Barta bounds for the 6hφ level of NaF¹⁹⁺ at R = 0.6

An electron in ℝ³ has H = −½Δ − 11/r_A − 9/r_B in atomic units, with A and B fixed 0.6 apart. With ξ = (r_A+r_B)/0.6 and η = (r_B−r_A)/0.6, 6hφ is ρ³e^(3iφ)f(ξ)g(η), in cylindrical ρ and φ, where f has no node and g has 2 nodes. We enclose its energy E without any integral.

Bounds are rounded outwards (lower ones down, upper ones up). Gaps come from the printed bounds.

For E = −(50/9)p², 2r_Ar_B(H−E) acts on fg as the sum of
X = −(ξ²−1)∂² − 8ξ∂ + p²(ξ²−1) − 12ξ and Y = −(1−η²)∂² + 8η∂ + p²(1−η²) − 1.2η.
X's lowest eigenvalue α and Y's third β grow with p and cancel at 6hφ, so α + β ≥ 0 at some p proves E ≥ −(50/9)p². Barta's inequality, applied between the nodes, keeps them within the ranges of Xf/f and Yg/g for trial functions with the right numbers of nodes. These ratios have poles unless Xf and Yg vanish at the nodes.

From below, take p = 1.0015, t = (ξ−1)/(ξ+1) in [0,1), and f = (ξ+1)^(1.9911) e^(−1.0015ξ)h(t). Then Xf/f has the term (2.003×5.9911 − 12)ξ ≥ 0.0001733, and the rest is −11.9526 − 9.9378t − [t(1−t)²h″ + (4 − 2.0238t − 5.9822t²)h′]/h. Put h = exp(∫v dt) with v = 0.9551. That makes the rest
−15.7730 − 8.9171t + 7.5380t² − 0.9122t³,
whose turning and end values are −15.7730 at t = 0, −18.6380 at 0.67 and −18.0642 at 1. Adding the ξ term's 0.0001733, α ≥ −18.638.
Put g = (η+0.3177)(η−0.3536)exp(∫v dη) with v = ℓ + (η+0.3177)(η−0.3536)(−0.0011 − 0.0004η), where ℓ ≈ 0.1002 + 0.0755η has the least degree that makes Yg vanish at −0.3177 and 0.3536. Then Yg/g = 1.0030 − 1.2η − 1.0030η² − (1−η²)(0.0857 + 0.0130η + 0.0043η² − 0.0002η³ − (6×10⁻⁵)η⁴ + (9×10⁻⁷)η⁵ + (2×10⁻⁷)η⁶) + 8η(0.1003 + 0.0756η − 0.0011η² − 0.0004η³) − (−17.7392 − 0.4105η − 0.3037η² + 0.0044η³ + 0.0016η⁴), the last bracket coming from differentiating the factor (η+0.3177)(η−0.3536). That is
18.6565 − 0.0002η − 0.0132η² + 0.0002η³ − 0.0004η⁴ − 0.0002η⁵ − (6×10⁻⁵)η⁶ + (9×10⁻⁷)η⁷ + (2×10⁻⁷)η⁸,
whose turning and end values are 18.6431 at η = −1, 18.6565 at −0.01 and 18.6426 at 1. So β ≥ 18.642, α + β ≥ 0.004, and E ≥ −(50/9)(1.0015)² ≥ −5.5723. Here and below, coefficients are shown rounded, but each step and value uses the exact ones.

From above, take p = 0.95, and f = (ξ+1)^(2.31) e^(−0.95ξ)h(t). Then Xf/f has the term (1.9×6.31 − 12)ξ ≤ −0.011, and the rest is −13.629 − 12.266t − [t(1−t)²h″ + (4 − 1.18t − 6.62t²)h′]/h. Put h = exp(∫v dt) with v = 1.6. That makes the rest
−20.029 − 12.938t + 15.712t² − 2.56t³,
whose turning and end values are −20.029 at t = 0, −22.905 at 0.46 and −19.815 at 1. Adding the ξ term's −0.011, α ≤ −19.82.
Put g = (η+0.32)(η−0.35)exp(∫v dη) with v ≈ 0.084 + 0.054η, which makes Yg vanish at −0.32 and 0.35. Then Yg/g = 0.903 − 1.2η − 0.903η² − (1−η²)(0.061 + 0.009η + 0.003η²) + 8η(0.084 + 0.054η) − (−17.812 − 0.339η − 0.217η²)
= 18.653 − 0.199η − 0.192η² + 0.009η³ + 0.003η⁴,
whose turning and end values are 18.654 at η = −1, 18.704 at −0.50 and 18.274 at 1. So β ≤ 18.71, α + β ≤ −1.11, and E ≤ −(50/9)(0.95)² ≤ −5.01.

At p = 1.0015, α's floor −18.638 becomes −21.90 without the coefficient 0.9551. At p = 1.0015, β's floor 18.642 becomes 15.54 with the node −0.3177 at −0.3677, 10.15 with the node −0.3177 at −0.2677, 9.97 with the node 0.3536 at 0.3036, 15.41 with the node 0.3536 at 0.4036, 18.634 without the coefficient −0.0011 and 18.645 without the coefficient −0.0004. A floor can rise here because the certificate's numbers were rounded. Without (ξ+1)^(1.9911), Xf/f would fall like −3.988ξ and give no bound.

Tuning p, the nodes and the polynomials in the two exponents, of the listed degrees in t and η, gives these bounds on E. It starts from a fit to the finite-difference results below. The slack is how far the floors lie under α and β at the true p.
degrees | lower | upper | gap/(−E) | slack under α, β | time
0, 2 | −6.10 | −3.78 | 42% | 3, 0.003 | 60 ms
0, 3 | −6.10 | −3.78 | 42% | 3, 0.0003 | 70 ms
1, 4 | −5.57 | −5.24 | 5.9% | 0.04, 1×10⁻⁵ | 70 ms
1, 5 | −5.57 | −5.24 | 5.9% | 0.04, 2×10⁻⁶ | 80 ms
2, 6 | −5.5645 | −5.5581 | 0.12% | 0.008, <10⁻⁶ | 0.1 s
3, 8 | −5.5633 | −5.5622 | 0.020% | 0.0003, <10⁻⁶ | 0.1 s
4, 10 | −5.563206 | −5.563156 | 0.00090% | 7×10⁻⁵, <10⁻⁶ | 0.1 s

Finite differences, uncertified, give E ≈ −5.56319 and α = −β ≈ −18.65, with g vanishing at η ≈ −0.318 and 0.354.